Free energy of the spin-½ anisotropic XY model in a field on the sodalite net with two types of bond at T = 5

The infinite sodalite net has sites A to F in each cell (x,y,z). With a bare letter meaning cell 0, the bonds of type 1 are the translates of A–D(1,0,0), A–E(0,0,−1), B–D, B–F(0,0,−1), C–E and C–F(1,0,0); those of type 2 are the translates of A–B, A–C, B–C(0,1,0), D–E(0,1,0), D–F and E–F. Each site has Pauli matrices X, Y, Z, and H is the sum of −2 XᵢXⱼ − YᵢYⱼ over bonds of type 1, XᵢXⱼ + (1/2) YᵢYⱼ over bonds of type 2 and −Zᵢ over sites. Bound f = −T ln tr e^(−H/T) per site.

Bounds are rounded outwards (lower ones down, upper ones up). Gaps and their scale Δ come from the printed numbers, and Δ is rounded up.

Cover the lattice with copies of a tile of N sites. The product of their Gibbs states gives Nf ≤ −T ln tr e^(−H_tile/T) + ⟨cut bonds⟩ (Gibbs–Bogoliubov).

The tile 1 = C(−1,0,−1), 2 = E(−1,0,−1), 3 = F(0,0,−1), 4 = A(−1,0,0), 5 = B, 6 = D has these levels.
even number of ↓: −13.443, −7.786, −7.265 (×4), −6.745, −3.349 (×4), −2√2 (×4), −1.088, 1.088, 2√2 (×4), 3.349 (×4), 6.745, 7.265 (×4), 7.786, 13.443
odd number of ↓: −8 − 2√7, −4 − 2√7, −2 − 2√7 (×2), −6 (×4), −4 (×2), 2 − 2√7 (×2), −8 + 2√7, 4 − 2√7, 0 (×4), −4 + 2√7, 8 − 2√7, −2 + 2√7 (×2), 4 (×2), 6 (×4), 2 + 2√7 (×2), 4 + 2√7, 8 + 2√7
With them unrounded, the trace is e^(2.69) + e^(2.66) + e^(1.86) + e^(1.56) + 2e^(1.46) + … ≈ 126.19, and the cut bonds average zero, so f ≤ −4.0314.

Now order the sites by z, then y, then x, then letter. Give each a shield, a few earlier sites, and let h be its bonds to earlier sites plus its field. By strong subadditivity, f is at least the mean over sites of ⟨h⟩ − T[S(site and shield) − S(shield)]. Each term alone is at least −T ln λmax(R), where R is e^(−h/T) traced over the site.
A has the earlier neighbour E(0,0,−1), and R has eigenvalues 2.236, 2.258. Its shield then grows by F(0,0,−1), B(0,−1,0), F(1,0,−1).
B has the earlier neighbours A, F(0,0,−1), and R has eigenvalues 2.092, 2.175, 2.428, 2.512. Its shield then grows by A(−1,0,0), C(−1,0,0).
C has the earlier neighbours A, B(0,−1,0), and R has eigenvalues 2.040, 2.081, 2.204, 2.245. Its shield then grows by D(0,−1,0), C(−1,0,0).
D has the earlier neighbours B, A(−1,0,0), and R has eigenvalues 2.040, 2.211, 2.729, 2.900. Its shield then grows by C(−1,0,0), C.
E has the earlier neighbours C, D(0,−1,0), and R has eigenvalues 2.092, 2.175, 2.428, 2.512. Its shield then grows by C(−1,0,0), D.
F has the earlier neighbours E, D, C(−1,0,0), and R has eigenvalues 2.085, 2.087, 2.236, 2.258, 2.286, 2.313, 2.796, 2.800. Its shield then grows by E(−1,0,0).
So −(5/6) ln(2.258 × 2.512 × 2.245 × 2.900 × 2.512 × 2.800) gives f ≥ −4.64. The Markov entropy decomposition instead minimizes that mean over density matrices that agree wherever their images under H's symmetries overlap, with shields grown to k sites. Its gap to the best tiling's f ≤ −4.0314 is given relative to Δ = 0.745, the most that the best lower bound lets f lie below −T ln 2.
k | unknown averages | f ≥ | gap/Δ | time
1 | 71 | −4.4485 | 56% | 0.2 s
2 | 71 | −4.3240 | 39% | 0.2 s
3 | 288 | −4.2470 | 29% | 0.5 s
4 | 1237 | −4.2105 | 24% | 5 s

These are some uncertified averages in the density matrices that attain those bounds.
average | k = 1 | k = 2 | k = 4
⟨XX⟩ on A, D(1,0,0) | 0.513 | 0.481 | 0.432
⟨YY⟩ on A, D(1,0,0) | 0.124 | 0.174 | 0.163
⟨XX⟩ on A, B | −0.503 | −0.392 | −0.312
⟨YY⟩ on A, B | −0.069 | −0.080 | −0.072
⟨Z⟩ on A | 0.143 | 0.150 | 0.155
⟨XX⟩ on A, F(0,0,−1) | −0.918 | −0.416 | −0.277
⟨XX⟩ on A, B(0,−1,0) | 0.946 | 0.899 | 0.303
⟨XX⟩ on B, A(−1,0,0) | 0.907 | 0.845 | 0.320
⟨XX⟩ on E, C(−1,0,0) | −0.917 | −0.437 | −0.256

With translations as the only lattice symmetry, k = 2 gives −4.4574. For comparison, the high-temperature series −T ln 2 − (29/8)T⁻¹ + (985/192)T⁻³ is no bound. It is set beside the bounds on f here.
T | k = 2 ≥ | tiles ≤ | series
20 | −14.074 | −14.012 | −14.044
10 | −7.356 | −7.226 | −7.289
5 | −4.324 | −4.031 | −4.150
5/2 | −3.345 | −2.737 | −2.855
5/4 | −3.242 | −2.384 | −1.140